Two-photon Rabi model with a Kerr term: which of two sectors lies lower

A doublet (σz = ±1, σ₊ = σ₋† = |↑⟩⟨↓|) couples to an untruncated oscillator a. In units of a's quantum,
H = a†a + 0.1σz + 0.1a†²a² + 0.2(a² + a†²)(σ₊ + σ₋).
E₁ is the lowest energy among the states that H connects to |0,↓⟩ (no quanta), and E₂ the same for |0,↑⟩. Enclose E₂ − E₁.

Bounds are rounded outwards (lower ones down, upper ones up), and pivots are rounded down. Gaps come from the printed numbers.

First sector. a²σ₊ annihilates |0,↓⟩, and a†²σ₊ and a†²σ₋ alternately generate |0,↓⟩, |2,↑⟩, |4,↓⟩, |6,↑⟩, |8,↓⟩, …. In this chain d(n) = ⟨n|H|n⟩ and β(n) = ⟨n−1|H|n⟩², counting sites from 0.
|4j,↓⟩: d(2j) = 4j − 0.1 + 0.1(4j)(4j−1) = 1.6j² + 3.6j − 0.1, β(2j) = 0.04(4j)(4j−1).
|4j+2,↑⟩: d(2j+1) = (4j+2) + 0.1 + 0.1(4j+2)(4j+1) = 1.6j² + 5.2j + 2.3, β(2j+1) = 0.04(4j+2)(4j+1).
Thus d = −0.1, 2.3, 5.1, 9.1, 13.5, 19.1, 25.1, 32.3, … and β = 0, 0.08, 0.48, 1.2, 2.24, 3.6, 5.28, 7.28, ….

Second sector. a²σ₋ annihilates |0,↑⟩, and a†²σ₋ and a†²σ₊ alternately generate |0,↑⟩, |2,↓⟩, |4,↑⟩, |6,↓⟩, |8,↑⟩, ….
|4j,↑⟩: d(2j) = 4j + 0.1 + 0.1(4j)(4j−1) = 1.6j² + 3.6j + 0.1, β(2j) = 0.04(4j)(4j−1).
|4j+2,↓⟩: d(2j+1) = (4j+2) − 0.1 + 0.1(4j+2)(4j+1) = 1.6j² + 5.2j + 2.1, β(2j+1) = 0.04(4j+2)(4j+1).
Thus d = 0.1, 2.1, 5.3, 8.9, 13.7, 18.9, 25.3, 32.1, … and β = 0, 0.08, 0.48, 1.2, 2.24, 3.6, 5.28, 7.28, ….

In the first sector, ψ = (50, −6, 1) has Σψ² = 2537 and Σdψ² = −250 + 82.8 + 5.1 = −162.1, and the links subtract 2(300√0.08 + 6√0.48) ≥ 178, so ⟨H⟩ ≤ (−162.1 − 178)/2537 ≤ −0.134. For any weight q > 0, a link can lower the energy by at most qψ(n)² + (β/q)ψ(n−1)², by a completed square. So H ≥ diag R, with R(n) = d(n) − q(n) − β(n+1)/q(n+1) and q(0) = 0. In the second sector, q(2j) = 1.25(4j) and q(2j+1) = 1.25(4j+2) give
R(2j) = 1.6j² + 3.6j + 0.1 − 1.25(4j) − 0.032(4j+1) = 1.6j² − 1.528j + 0.068,
R(2j+1) = 1.6j² + 5.2j + 2.1 − 1.25(4j+2) − 0.032(4j+3) = 1.6j² + 0.072j − 0.496.
Beyond site 3, R(n) ≥ R(4) = 3.412 ≥ x = 0.057, so there the pivots of H − x, eliminated inwards by p(n) = d(n) − x − β(n+1)/p(n+1), are at least q(n). From q(4) = 10, rounding down:
p(3): 8.843 − 2.24/10 → 8.619
p(2): 5.243 − 1.2/8.619 → 5.103
p(1): 2.043 − 0.48/5.103 → 1.948
p(0): 0.043 − 0.08/1.948 → 0.001
All are positive, so E₂ ≥ 0.057 > −0.134 ≥ E₁.

Conversely, for E₂, ψ = (50, −7, 1) has Σψ² = 2550 and Σdψ² = 250 + 102.9 + 5.3 = 358.2, and the links subtract 2(350√0.08 + 7√0.48) ≥ 207.6, so ⟨H⟩ ≤ (358.2 − 207.6)/2550 ≤ 0.06. For E₁, q(2j) = 1.25(4j) and q(2j+1) = 1.25(4j+2) give
R(2j) = 1.6j² + 3.6j − 0.1 − 1.25(4j) − 0.032(4j+1) = 1.6j² − 1.528j − 0.132,
R(2j+1) = 1.6j² + 5.2j + 2.3 − 1.25(4j+2) − 0.032(4j+3) = 1.6j² + 0.072j − 0.296.
Beyond site 3, R(n) ≥ R(4) = 3.212 ≥ x = −0.136, and from q(4) = 10:
p(3): 9.236 − 2.24/10 → 9.012
p(2): 5.236 − 1.2/9.012 → 5.102
p(1): 2.436 − 0.48/5.102 → 2.341
p(0): 0.036 − 0.08/2.341 → 0.001
Hence 0.191 ≤ E₂ − E₁ ≤ 0.06 + 0.136 = 0.196.

With more digits, and the two gaps' sum relative to the splitting of about 0.193:
last site kept | E₁ | E₂ | both gaps/splitting | decided | time
1 | [−0.1343, −0.1328] | [0.0588, 0.0608] | 0.018 | yes | 6 ms
2 | [−0.134194, −0.134152] | [0.058903, 0.058963] | 5.3e-4 | yes | 6 ms
3 | [−0.13418676, −0.13418589] | [0.0589112, 0.0589126] | 1.2e-5 | yes | 8 ms
So 0.1930970 ≤ E₂ − E₁ ≤ 0.1930994 from the last row, against 0.2 without the coupling. The last row's upper states have ⟨a†a⟩ ≈ 0.0299 and ⟨σz⟩ ≈ −0.971, against ⟨a†a⟩ ≈ 0.0429 and ⟨σz⟩ ≈ 0.959 (uncertified).

With the couplings scaled by λ:
λ | E₂ − E₁
0.25 | [0.199, 0.200]
0.5 | [0.198, 0.199]
0.75 | [0.196, 0.197]
1 | [0.193, 0.194]
1.25 | [0.188, 0.189]
1.5 | [0.183, 0.184]
2 | [0.169, 0.170]